Weighted clusters for the spin-1/2 J–Q model on the simple cubic lattice, Q = 5

Spins 1/2 sit on the infinite simple cubic lattice. Its 3D cell has one site (A), and A(1,0,0) is A shifted by (1,0,0) cells. Each cell's three bonds are equivalent, with J = 1: A–A(1,0,0), A–A(0,1,0), A–A(0,0,1).
H = Σ J Sᵢ·Sⱼ − Q Σ R counts each bond once, with Q = 5 and ħ = 1. Each cell has a term R on the rings A–A(0,0,1)–A(0,1,1)–A(0,1,0), A–A(0,0,1)–A(1,0,1)–A(1,0,0) and A–A(0,1,0)–A(1,1,0)–A(1,0,0). On a ring 1–2–3–4, R = Π₁₂Π₃₄ + Π₁₄Π₂₃, with the singlet projector Πᵢⱼ = 1/4 − Sᵢ·Sⱼ. Bound the ground-state energy per site, e.

Bounds are rounded outwards (lower ones down, upper ones up). Unless stated otherwise, gaps and percentages come from the printed numbers.

Let c be the mean of ⟨S·S⟩ over the bonds and r that of ⟨R⟩ over the rings. Then e = 3c − 15r. One bond has S·S = −3/4, 1/4 at total spin 0, 1, with levels −0.75, 0.25. R lies between 0 and 3/2. Term by term, e ≥ −3 × 0.75 − 3 × 7.5 = −24.7500.

Any state bounds e from above. These repeat a unit along the given cell vectors, perhaps with commuting or disjoint gates on top, so that interval arithmetic can evaluate them on the infinite lattice.
optimized unit | repeated by | e ≤
two unentangled spins | (1,1,0) (1,0,1) (0,1,1) | −8.25 + 10⁻⁶
one 16-site cluster | (2,2,0) (2,−1,1) (1,−1,−2) | −9.5510
one 16-site cluster joined by four 4-site gates | (2,2,0) (2,−1,1) (1,−1,−2) | −10.0352

For Anderson's cluster bound, spread one cell's total couplings, 3 for c and −15 for r, over the matching terms in a cluster, to make an operator W. Averaged over its symmetry copies, ⟨W⟩ = e in the ground state, so e ≥ λ for its lowest eigenvalue λ. The weights can be tuned, and other terms added with weights that cancel over equivalent places, since neither changes that average. These are six of 29 clusters tried with tuned weights, each the best trade-off of bound and simplicity in its size range, except III, picked as a weaker contrast:
I, a square with two of its 16 neighbours: A, A(1,0,0), A(1,1,0), A(0,1,0), A(0,1,1), A(0,1,−1)
II, a hexagon with two of its 20 neighbours: A, A(1,0,0), A(1,1,0), A(1,1,1), A(0,1,1), A(0,0,1), A(0,1,0), A(0,1,2)
III, a hexagon with two of its 20 neighbours: A, A(1,0,0), A(1,1,0), A(1,1,1), A(0,1,1), A(0,0,1), A(0,1,0), A(1,0,1)
IV, A with its six neighbours and four further sites: A, A(−1,0,0), A(1,0,0), A(0,1,0), A(0,−1,0), A(0,0,1), A(0,0,−1), A(0,1,1), A(0,1,−1), A(0,−1,1), A(0,−1,−1)
V, A with its six neighbours and five further sites: A, A(−1,0,0), A(1,0,0), A(−2,0,0), A(0,1,0), A(0,−1,0), A(0,0,1), A(0,0,−1), A(0,1,1), A(0,1,−1), A(0,−1,1), A(0,−1,−1)
VI, A with its six neighbours and nine further sites: A, A(−1,0,0), A(1,0,0), A(−2,0,0), A(0,1,0), A(0,−1,0), A(0,0,1), A(0,0,−1), A(−1,1,0), A(−1,−1,0), A(−1,0,1), A(−1,0,−1), A(0,1,1), A(0,1,−1), A(0,−1,1), A(0,−1,−1)

The table has certified lower bounds on e, with the number of free weights in brackets. The gap is from a row's best bound to the best trial state's energy, relative to 8.1602, that state's depth below the infinite-temperature energy −1.875.
cluster | sites | bonds | equal weights | tuned weights | added pair terms | added four-site terms | gap | seconds
I | 6 | 6 | −23.5055 | −15.9586 (2) | −15.8139 (4) | −15.8022 (5) | 71% | <0.1
II | 8 | 10 | −17.6423 | −15.3827 (6) | −15.0960 (13) | −14.6771 (61) | 57% | 0.2
III | 8 | 12 | −17.7387 | none free | none free | none free | 94% | 0.1
IV | 11 | 14 | −16.1703 | −12.5689 (2) | −12.3272 (6) | −12.0574 (27) | 25% | 1
V | 12 | 15 | −16.2488 | −12.5689 (4) | −12.3089 (12) | −12.0131 (82) | 24% | 7
VI | 16 | 23 | −13.5053 | −12.0569 (7) | −11.6350 (24) | not run | 20% | 24
On VI, tuned weights close 42% of the gap from −13.5053 and added pair terms 12%. The 6 sites of I beat the 8 of III by 1.9365.

Number the sites of VI from 1 to 16. Each row's terms share its weight evenly.
for | terms | equal weight | mean in a ground state of that W | tuned weight
c | 1–2 | 3/23 | −0.410 | 1.8
c | 1–3 | 3/23 | −0.101 | 6.8
c | 1–5, 1–6, 1–7, 1–8 | 12/23 | −0.260 | 10
c | 2–4 | 3/23 | −0.112 | 0.6
c | 2–9, 2–10, 2–11, 2–12 | 12/23 | −0.275 | −2.8
c | 5–9, 6–10, 7–11, 8–12 | 12/23 | −0.435 | −4.6
c | 5–13, 5–14, 6–15, 6–16, 7–13, 7–15, 8–14, 8–16 | 24/23 | −0.326 | −8.8
r | 2–9–5–1, 2–11–7–1, 10–2–1–6, 12–2–1–8 | −7.5 | 0.927 | −7.4
r | 1–7–13–5, 6–15–7–1, 8–1–5–14, 16–6–1–8 | −7.5 | 0.750 | −7.6
Equal weights let r be 0.750 on 1–7–13–5 but 0.927 on the equivalent 2–9–5–1. Tuning gives these two terms the weights −1.90 and −1.85, and both means become 0.741 in a mixture of the tuned W's lowest states. For total Sᶻ = 0, 1, 2, 3, 4, W's lowest levels are −12.0569, −12.0569, −12.0569, −11.9537, −11.8532, and no other sector goes below the least of them. With these rounded weights, interval Cholesky factorization proves W ≥ −12.0570, so e ≥ −12.0570. The table's −12.0569 comes from a separate certificate, with the weights tuned to seven decimals.

That optimum still tells apart operators that the lattice makes equivalent. Added terms equalize the sets (a), (b) and (c) in turn, each the best of up to four tried, using 13 of the 17 further free weights.
set | added terms | mean just before its turn | weight
(a) | S·S on 1–9, 1–10, 1–11, 1–12 | 0.191 | −4.95
(a) | S·S on 1–13, 1–14, 1–15, 1–16 | 0.179 | −6.2
(a) | S·S on 2–5, 2–6, 2–7, 2–8 | 0.214 | 2.71
(a) | S·S on 3–5, 3–6, 3–7, 3–8 | 0.234 | 2.67
(a) | S·S on 4–9, 4–10, 4–11, 4–12 | 0.242 | 1.56
(a) | S·S on 5–7, 5–8, 6–7, 6–8 | 0.227 | 2.4
(a) | S·S on 9–11, 9–12, 10–11, 10–12 | 0.238 | 1.14
(a) | S·S on 9–13, 9–14, 10–15, 10–16, 11–13, 11–15, 12–14, 12–16 | 0.225 | 0.67
(b) | S·S on 1–4 | 0.158 | −1.04
(b) | S·S on 2–3 | 0.221 | 1.11
(b) | S·S on 5–6, 7–8 | 0.196 | −1.09
(b) | S·S on 9–10, 11–12 | 0.220 | 0.55
(b) | S·S on 13–14, 13–15, 14–16, 15–16 | 0.225 | 0.47
(c) | S·S on 2–13, 2–14, 2–15, 2–16 | −0.158 | 1
(c) | S·S on 3–13, 3–14, 3–15, 3–16 | −0.237 | −0.95
(c) | S·S on 5–11, 5–12, 6–11, 6–12, 7–9, 7–10, 8–9, 8–10 | −0.198 | −0.05
The nine earlier weights are now 2.09, 6.3, 8.49, 1.33, −0.1, −4.52, −10.59, −6.96, −8.04. With this rounding, W ≥ −11.6505, so e ≥ −11.6505, a gain of 0.4065. With unrounded weights, the three steps bring 77.5%, 13.5% and 9.0% of the gain. The table's −11.6350 comes from a separate certificate, with all 24 free weights tuned to seven decimals.

The best lower bound is the table's entry for VI with added pair terms, whose certificate isn't printed. So −11.6350 ≤ e ≤ −10.0352, which is 1.7852 to 3.3850 below the unentangled state's −8.25. Diagonalizing 16 sites with periods (2,2,0) (2,−1,1) (1,−1,−2) gives an uncertified −11.4787.
uncertified mean | optimum of cluster VI | best trial state | difference × coefficient in e
c | −0.2956 | −0.2857 | 0.0297
r | 0.7165 | 0.6119 | 1.5690
The last column adds up to 1.5987, which differs from cluster VI's gap of 1.5998 owing to rounding.

Retuning cluster V, without added terms, at other values of Q gives these bounds, beside its uncertified means:
Q | e ≥ | c | r
2 | −5.5734 | −0.31 | 0.78
3 | −7.9022 | −0.30 | 0.78
4 | −10.2347 | −0.30 | 0.78
6 | −14.9041 | −0.30 | 0.78
7 | −17.2399 | −0.30 | 0.78
9 | −21.9124 | −0.29 | 0.78
Used as a trial state at another Q, the original ground state has energy e + (−3r)(Q − 5), which can't be below that row's bound. Since e ≤ −10.0352, Q = 9 gives r ≤ (−21.9124 + 10.0352)/(−12) ≤ 0.990 and Q = 2 gives r ≥ (−5.5734 + 10.0352)/9 ≥ 0.495.